Which solvable potential comes closest to a potential that changes its power?

In the continuum in three dimensions, H = −∇² + V(r) (ħ = 1, mass ½), with V(r) = 30r arctan(r). With n radial nodes, bound the levels (n = 0, ℓ = 0), (n = 0, ℓ = 1), (n = 1, ℓ = 0) and (n = 0, ℓ = 2) by pointwise comparison with solvable potentials. Errors, in brackets, are relative to the kinetic energy.

Bounds are rounded outwards (lower ones down, upper ones up). Errors and the gap come from the printed numbers.

Let U be V plus the centrifugal term. If U − W ≥ c everywhere, min–max puts each level above c plus W's level, and U − W ≤ c puts it below. Each c is proved in interval arithmetic, for rounded parameters. Only some of the forms tried are listed. On each side the last is the best, leaving aside any that barely improves on a simpler one. Errors are measured from the middle of the node count's interval.

For n = 0, ℓ = 0, U = 30r arctan(r), and a validated node count gives 15.3870 < E < 15.3871, with a kinetic energy near 7.25.
- The Coulomb form, W = s(s − 1)/r² − b/r, has the level −b²/(2n + 2s)². With s = 1 and b = 4.57: W = −4.57/r and U − W ≥ 15.857, tightest at r ≈ 0.44. Adding −(4.57/2)² ≈ −5.221 gives E ≥ 10.63 (66%).
- The Pöschl–Teller form, W = α²s(s − 1)/sinh²(αr) − α²b(b + 1) sech²(αr), has the level −α²(b − s − 2n)² if b > s + 2n. With α = 0.61, s = 1 and b = 14.1: W = −79.223811 sech²(0.61r) and U − W ≥ 79.1858, tightest at r ≈ 0.78. Adding −(0.61·13.1)² ≈ −63.8561 gives E ≥ 15.329 (0.80%).
- From below, the search found no gain from moving s away from 1 in the Coulomb form.
- The oscillator form, W = s(s − 1)/r² + b²r², has the level b(4n + 2s + 1). With s = 1 and b = 5.03: W = 25.3009r² and U − W ≤ 0.644, tightest at r ≈ 0.55. Adding 5.03·3 ≈ 15.090 gives E ≤ 15.74 (4.9%).
- From above, the search found no gain from moving s away from 1 in the oscillator form.
The gap is 5.7%. This is how far the two best curves lie from U:
r | 0.14 | 0.28 | 0.49 | 0.74 | 1
probability inside r | 2% | 14% | 50% | 85% | 98%
Pöschl–Teller, below | 0.047 | 0.064 | 0.059 | 0.002 | 0.144
oscillator, above | 0.556 | 0.334 | 0.021 | 0.356 | 2.383

For n = 0, ℓ = 1, U = 30r arctan(r) + 2/r², and a validated node count gives 25.0394 < E < 25.0395, with a kinetic energy near 11.6.
- Coulomb, with s = 2 and b = 12.6: W = 2/r² − 12.6/r and U − W ≥ 30.61, tightest at r ≈ 0.64. Adding −(12.6/4)² ≈ −9.92 gives E ≥ 20.6 (38%).
- Pöschl–Teller, with α = 0.55, s = 1.99 and b = 17: W = 0.59595525/sinh²(0.55r) − 92.565 sech²(0.55r) and U − W ≥ 93.1447, tightest at r ≈ 0.92. Adding −(0.55·15.01)² ≈ −68.1533 gives E ≥ 24.991 (0.42%).
- Oscillator, with s = 2 and b = 4.78: W = 2/r² + 22.8484r² and U − W ≤ 1.635, tightest at r ≈ 0.72. Adding 4.78·5 ≈ 23.900 gives E ≤ 25.54 (4.3%).

For n = 1, ℓ = 0, U = 30r arctan(r), and a validated node count gives 33.689 < E < 33.690, with a kinetic energy near 15.1.
- Pöschl–Teller, with α = 0.53, s = 0.99 and b = 18.3: W = −0.00278091/sinh²(0.53r) − 99.211071 sech²(0.53r) and U − W ≥ 99.377, tightest at r ≈ 1.1. Adding −(0.53·15.31)² ≈ −65.842 gives E ≥ 33.53 (1.1%).
- Oscillator, with s = 1 and b = 4.57: W = 20.8849r² and U − W ≤ 2.88, tightest at r ≈ 0.87. Adding 4.57·7 ≈ 31.99 gives E ≤ 34.9 (8.0%).

For n = 0, ℓ = 2, U = 30r arctan(r) + 6/r², and a validated node count gives 34.2708 < E < 34.2709, with a kinetic energy near 15.5.
- Coulomb, with s = 3 and b = 22.6: W = 6/r² − 22.6/r and U − W ≥ 44.44, tightest at r ≈ 0.81. Adding −(22.6/6)² ≈ −14.19 gives E ≥ 30.2 (26%).
- Pöschl–Teller, with α = 0.5, s = 2.98 and b = 20.1: W = 1.4751/sinh²(0.5r) − 106.0275 sech²(0.5r) and U − W ≥ 107.499, tightest at r ≈ 1.1. Adding −(0.5·17.12)² ≈ −73.2736 gives E ≥ 34.225 (0.30%).
- Oscillator, with s = 3 and b = 4.56: W = 6/r² + 20.7936r² and U − W ≤ 2.95, tightest at r ≈ 0.88. Adding 4.56·7 ≈ 31.920 gives E ≤ 34.87 (3.9%).
- The trigonometric Rosen–Morse form, W = s(s − 1)α²/sin²(αr) − bα cot(αr), has the level −b²/(2n + 2s)² + α²(n + s)² inside a wall at π/α. With α = 1.3, s = 3.9 and b = 22.3: W = 19.1139/sin²(1.3r) − 28.99 cot(1.3r) and U − W ≤ 17.065, tightest at r ≈ 0.57 and 1.1. Adding 5.07² − (22.3/7.8)² ≈ 17.531 gives E ≤ 34.60 (2.1%).

By these comparisons, the step from (n = 0, ℓ = 1) up to (n = 1, ℓ = 0) is between 7.9 and 10.0, which proves their order.